A sum of squares for the cluster model in a field on an open chain of four sites

Each site has a spin ½ with Pauli matrices X, Y, Z, and a string is a product of these. Enclose the lowest eigenvalue E₀ of
  (a) H = −4X₁Z₂ − Z₁X₂Z₃ − Z₂X₃Z₄ − 4Z₃X₄ − Y₁ − Y₂ − Y₃ − Y₄
  (b) H = −2X₁Z₂ − 2Z₁X₂Z₃ − 2Z₂X₃Z₄ − 2Z₃X₄ − Y₁ − 3Y₂ − 3Y₃ − Y₄

Bounds are rounded outwards (lower ones down, upper ones up). Unless stated otherwise, percentages come from the rounded numbers as printed.

(a) Giving each term its own lowest eigenvalue, E₀ ≥ −14. The aim is to write the energy as a constant plus squares A†A, whose means cannot be negative. H is unchanged by the site permutation (1 4)(2 3). Average the ground state over the group that this generates, and write ≃ between operators that then have equal means. Then H ≃ −8X₁Z₂ − 2Z₁X₂Z₃ − 2Y₁ − 2Y₂. In A†A, two strings with real coefficients leave a cross term only if they commute, and a relative factor i reverses that. Take
  A₁ = 4Z₃X₄ − X₃Z₄ − 4Z₁X₂X₄
    A₁² = 33 − 8Y₃Y₄ − 32Z₁X₂Z₃ ≃ 33 − 8Y₁Y₂ − 32Z₁X₂Z₃
  A₂ = 4 − 4Z₃X₄ − Y₃ − Y₄
    A₂² = 34 − 32Z₃X₄ − 8Y₃ − 8Y₄ + 2Y₃Y₄ ≃ 34 − 32X₁Z₂ − 8Y₂ − 8Y₁ + 2Y₁Y₂
Let W = A₁² + 4A₂², and compare it with the energy term by term:
operator | coefficient in W | in 16H
X₁Z₂ | 4·(−32) = −128 | −128
Z₁X₂Z₃ | −32 | −32
Y₁ | 4·(−8) = −32 | −32
Y₂ | 4·(−8) = −32 | −32
Y₁Y₂ | −8 + 4·2 = 0 | 0
1 | 33 + 4·34 = 169 | 0
So 16H ≃ W − 169. As ⟨W⟩ ≥ 0, E₀ ≥ −169/16 = −10.5625.

For an upper bound, start from the state with X₁Z₂ = Z₁X₂Z₃ = Z₃X₄ = Z₂X₃Z₄ = 1. With c = cos θ and s = sin θ, U = exp(iθG/2) has U†PU = cP + i·sPG if P anticommutes with G. Apply U in turn for
  G = Z₁Z₂, c₁ = 40/41, s₁ = −9/41
  G = Z₃Z₄, c₂ = 40/41, s₂ = −9/41
Only products of the fixed strings have nonzero means in the starting state, so ⟨X₁Z₂⟩ = ⟨Z₁X₂Z₃⟩ = c₁ = 40/41, ⟨Z₂X₃Z₄⟩ = ⟨Z₃X₄⟩ = c₂ = 40/41, ⟨Y₁⟩ = −s₁ = 9/41, ⟨Y₂⟩ = ⟨Y₃⟩ = 0, ⟨Y₄⟩ = −s₂ = 9/41. This gives ⟨H⟩ = −4·(40/41) − 40/41 − 40/41 − 4·(40/41) − 9/41 − 9/41 = −418/41 ≤ −10.1951.

Hence −10.5625 ≤ E₀ ≤ −10.1951, a gap of 3.6% of the trial energy's depth below the spectrum's mean (at 0). Numerically (uncertified) E₀ ≈ −10.3959, so the upper bound has 55% of the slack. Of the unrounded lower bound's slack in the ground state, in shares rounded to add up, the squares in turn hold 61%, 39%.

(b) Term by term, E₀ ≥ −16. Average as before. Then H ≃ −4X₁Z₂ − 4Z₁X₂Z₃ − 2Y₁ − 6Y₂. Take
  A₁ = 6X₁Z₂ + 2Y₁ + iZ₂Y₃Z₄ − 6Z₁X₂ + Z₁X₂X₄ − 3Z₂Y₃Y₄ − Z₁Y₂Y₃Z₄
    A₁†A₁ = 88 − 72Y₁Y₂ + 12Y₁Y₂X₄ − 36X₁Y₃Y₄ + 12Y₁X₂Y₃Z₄ − 12Y₁Z₂Y₃Y₄ − 18Z₁Y₂Y₃Z₄ − 6X₄ + 2Z₁X₂ − 2Z₂Y₃Y₄ + 6Z₁X₂X₄ ≃ 88 − 72Y₁Y₂ − 24Y₁Y₂X₄ + 12Y₁X₂Y₃Z₄ − 12Y₁Y₂Z₃Y₄ − 18Z₁Y₂Y₃Z₄ − 6X₁ + 2Z₁X₂ − 2Y₁Y₂Z₃ + 6Z₁X₂X₄
  A₂ = 10 − Z₁X₂Z₃ − 3Z₂X₃Z₄ − 4Z₃X₄ − 6Y₃ − 2Y₄ − Y₁Y₂Z₃
    A₂² = 167 − 20Z₁X₂Z₃ − 60Z₂X₃Z₄ − 80Z₃X₄ − 120Y₃ − 40Y₄ − 20Y₁Y₂Z₃ + 6Z₁Y₂Y₃Z₄ + 8Z₁X₂X₄ + 4Z₁X₂Z₃Y₄ + 2X₁Z₂ + 24Z₂Y₃Y₄ − 6Y₁X₂Y₃Z₄ + 8Y₁Y₂X₄ + 24Y₃Y₄ + 4Y₁Y₂Z₃Y₄ ≃ 167 − 80Z₁X₂Z₃ − 78X₁Z₂ − 120Y₂ − 40Y₁ + 4Y₁Y₂Z₃ + 6Z₁Y₂Y₃Z₄ + 8Z₁X₂X₄ + 4Y₁Z₂X₃Z₄ − 6Y₁X₂Y₃Z₄ + 8Y₁Y₂X₄ + 24Y₁Y₂ + 4Y₁Y₂Z₃Y₄
Let W = A₁†A₁ + 3A₂²:
operator | in W | in 60H
X₁Z₂ | 3·(−78) = −234 | −240
Z₁X₂Z₃ | 3·(−80) = −240 | −240
Y₁ | 3·(−40) = −120 | −120
Y₂ | 3·(−120) = −360 | −360
Y₁Y₂ | −72 + 3·24 = 0 | 0
Y₁Y₂X₄ | −24 + 3·8 = 0 | 0
Y₁X₂Y₃Z₄ | 12 + 3·(−6) = −6 | 0
Y₁Y₂Z₃Y₄ | −12 + 3·4 = 0 | 0
Z₁Y₂Y₃Z₄ | −18 + 3·6 = 0 | 0
X₁ | −6 | 0
Z₁X₂ | 2 | 0
Y₁Y₂Z₃ | −2 + 3·4 = 10 | 0
Z₁X₂X₄ | 6 + 3·8 = 30 | 0
Y₁Z₂X₃Z₄ | 3·4 = 12 | 0
1 | 88 + 3·167 = 589 | 0
So 60H ≃ W − 589 − 6X₁Z₂ + 6Y₁X₂Y₃Z₄ + 6X₁ − 2Z₁X₂ − 10Y₁Y₂Z₃ − 30Z₁X₂X₄ − 12Y₁Z₂X₃Z₄. As ⟨W⟩ ≥ 0 and no string's mean exceeds 1 in size, E₀ ≥ (−589 − 6 − 6 − 6 − 2 − 10 − 30 − 12)/60 = −661/60 ≥ −11.0167.

For an upper bound, start from the state with X₁Z₂ = Z₁X₂Z₃ = Z₃X₄ = Z₂X₃Z₄ = 1. Apply U in turn for
  G = X₁X₂, c₁ = 15/17, s₁ = 8/17
  G = X₃X₄, c₂ = 15/17, s₂ = 8/17
Then ⟨X₁Z₂⟩ = c₁ = 15/17, ⟨Z₁X₂Z₃⟩ = ⟨Z₂X₃Z₄⟩ = c₁c₂ = 225/289, ⟨Z₃X₄⟩ = c₂ = 15/17, ⟨Y₁⟩ = ⟨Y₄⟩ = 0, ⟨Y₂⟩ = s₁ = 8/17, ⟨Y₃⟩ = s₂ = 8/17. This gives ⟨H⟩ = −2·(15/17) − 2·(225/289) − 2·(225/289) − 2·(15/17) − 3·(8/17) − 3·(8/17) = −2736/289 ≤ −9.4671.

Hence −11.0167 ≤ E₀ ≤ −9.4671, a gap of 16% of the trial energy's depth below the spectrum's mean (at 0). Numerically E₀ ≈ −10.0818, so the lower bound has 60% of the slack. The squares hold 13%, 18%, and the leftover terms 69%.